Hydrogen in a spherical cavity: hypervirial bounds

In atomic units, H = −½∇² − 1/r acts in the 3D continuum region r < 1, with ψ = 0 at r = 1. Use moments of the density to locate E, the lowest level with ℓ = 0, and its force on the wall at r = R = 1, meaning −∂E/∂R at fixed potential. Levels are counted within that sector.

Bounds, including intermediate ones, are rounded outwards (lower ones down, upper ones up). Gaps come from the printed numbers.

With r = x and e = 2E, u = r × (radial function) obeys −u″ + Qu = eu, where Q = −2/x. Let ∫u² dx = 1 and w = u′(1)². For g(0) = 0, the commutator with g∂ + ∂g gives ⟨Dg⟩ = g(1)w, where Dg = ½g‴ + 2(e − Q)g′ − Q′g. So
  g = x: w = 2e + 2⟨1/x⟩
  g = x²: w = 4e⟨x⟩ + 6
  g = x³: w = 6e⟨x²⟩ + 3 + 10⟨x⟩
  g = x⁴: w = 8e⟨x³⟩ + 12⟨x⟩ + 14⟨x²⟩
  g = x⁵: w = 10e⟨x⁴⟩ + 30⟨x²⟩ + 18⟨x³⟩
  g = x⁶: w = 12e⟨x⁵⟩ + 60⟨x³⟩ + 22⟨x⁴⟩
If Dg > 0 inside and g(1) ≤ 0, the two sides have opposite signs, so no level has that e. Dg is linear in e, so checking two energies excludes all between. The windows below are placed knowing the levels, from local-energy bounds.

Removing the wall at r = 1 lowers every level, to the Coulomb level n = 1, so E ≥ −1²/(2·1²) = −0.5000. The search therefore starts at e = −1.

g = x − 3x² + 2x³ has g(1) = 0 and
  x·Dg = e(2x − 12x² + 12x³) + 2 − 12x + 20x².
At e = −1 that is 2 − 14x + 32x² − 12x³, which stays above 0.31 on 0 < x < 1, coming closest near x = 0.26.
At e = 0 that is 2 − 12x + 20x², which stays above 0.19 on 0 < x < 1, coming closest near x = 0.30.
This excludes −1 ≤ e ≤ 0.

g = 2x − 9x² + 10x³ − 3x⁴ has g(1) = 0 and
  x·Dg = e(4x − 36x² + 60x³ − 24x⁴) + 4 − 24x + 64x² − 42x³.
At e = 0 that is 4 − 24x + 64x² − 42x³, which stays above 1.3 on 0 < x < 1, coming closest near x = 0.25.
At e = 2 that is 4 − 16x − 8x² + 78x³ − 48x⁴, which stays above 0.035 on 0 < x < 1, coming closest near x = 0.36.
This excludes 0 ≤ e ≤ 2.

g = 2x − 3x² − 17x³ + 42x⁴ − 33x⁵ + 9x⁶ has g(1) = 0 and
  x·Dg = e(4x − 12x² − 102x³ + 336x⁴ − 330x⁵ + 108x⁶) + 4 − 69x + 334x² − 402x³ − 54x⁴ + 198x⁵.
At e = 2 that is 4 − 61x + 310x² − 606x³ + 618x⁴ − 462x⁵ + 216x⁶, which stays above 0.053 on 0 < x < 1, coming closest near x = 0.16.
At e = 4 that is 4 − 53x + 286x² − 810x³ + 1290x⁴ − 1122x⁵ + 432x⁶, which stays above 0.007 on 0 < x < 1, coming closest near x = 0.29.
This excludes 2 ≤ e ≤ 4.

g = −96x² + 509x³ − 934x⁴ + 722x⁵ − 201x⁶ has g(1) = 0 and
  x·Dg = e(−384x² + 3054x³ − 7472x⁴ + 7220x⁵ − 2412x⁶) + 951x − 6118x² + 8584x³ + 936x⁴ − 4422x⁵.
At e = 12 that is 951x − 10726x² + 45232x³ − 88728x⁴ + 82218x⁵ − 28944x⁶, which stays above 1.3x on 0 < x < 1, coming closest near x = 0.27.
At e = 18 that is 951x − 13030x² + 63556x³ − 133560x⁴ + 125538x⁵ − 43416x⁶, which stays above 0.84x on 0 < x < 1, coming closest near x = 0.74.
This excludes 12 ≤ e ≤ 18.

Local-energy bounds show that the lowest level is the only one between e = 4 and 12, with the next Δ ≈ 28.4 higher. For each degree of g, linear programs extend chains of excluded windows inwards from those two values until the steps become small, each aimed part of the way to the known level and checked exactly. On what is left, any g with g(1) = 1 puts w between the extremes of Dg.
degree | new windows | e ≥ | e ≤ | gap/Δ | w ≥ | w ≤ | seconds
4 | 0 | 4.0 | 12.0 | 0.28 | 13 | 33 | 0.06
6 | 9 | 4.5 | 6.7 | 0.077 | 14.3 | 19.6 | 0.2
8 | 13 | 4.59 | 5.53 | 0.033 | 14.5 | 16.7 | 0.3
10 | 20 | 4.64 | 5.01 | 0.013 | 14.66 | 15.48 | 0.6
12 | 4 | 4.69 | 5.00 | 0.011 | 14.76 | 15.46 | 0.3
14 | 3 | 4.71 | 4.99 | 0.0099 | 14.81 | 15.43 | 0.3
16 | 4 | 4.72 | 4.98 | 0.0092 | 14.84 | 15.41 | 0.5
The best of these give 2.36 ≤ E ≤ 2.49, and the force w/(2R³) = w/2 lies between 7.42 and 7.71.

The eigenfunction has e ≈ 4.75, ⟨1/x⟩ ≈ 2.699, ⟨x⟩ ≈ 0.4683 and ⟨x²⟩ ≈ 0.2531 (uncertified), so the first relation reads w ≈ 9.50 + 5.40 ≈ 14.9.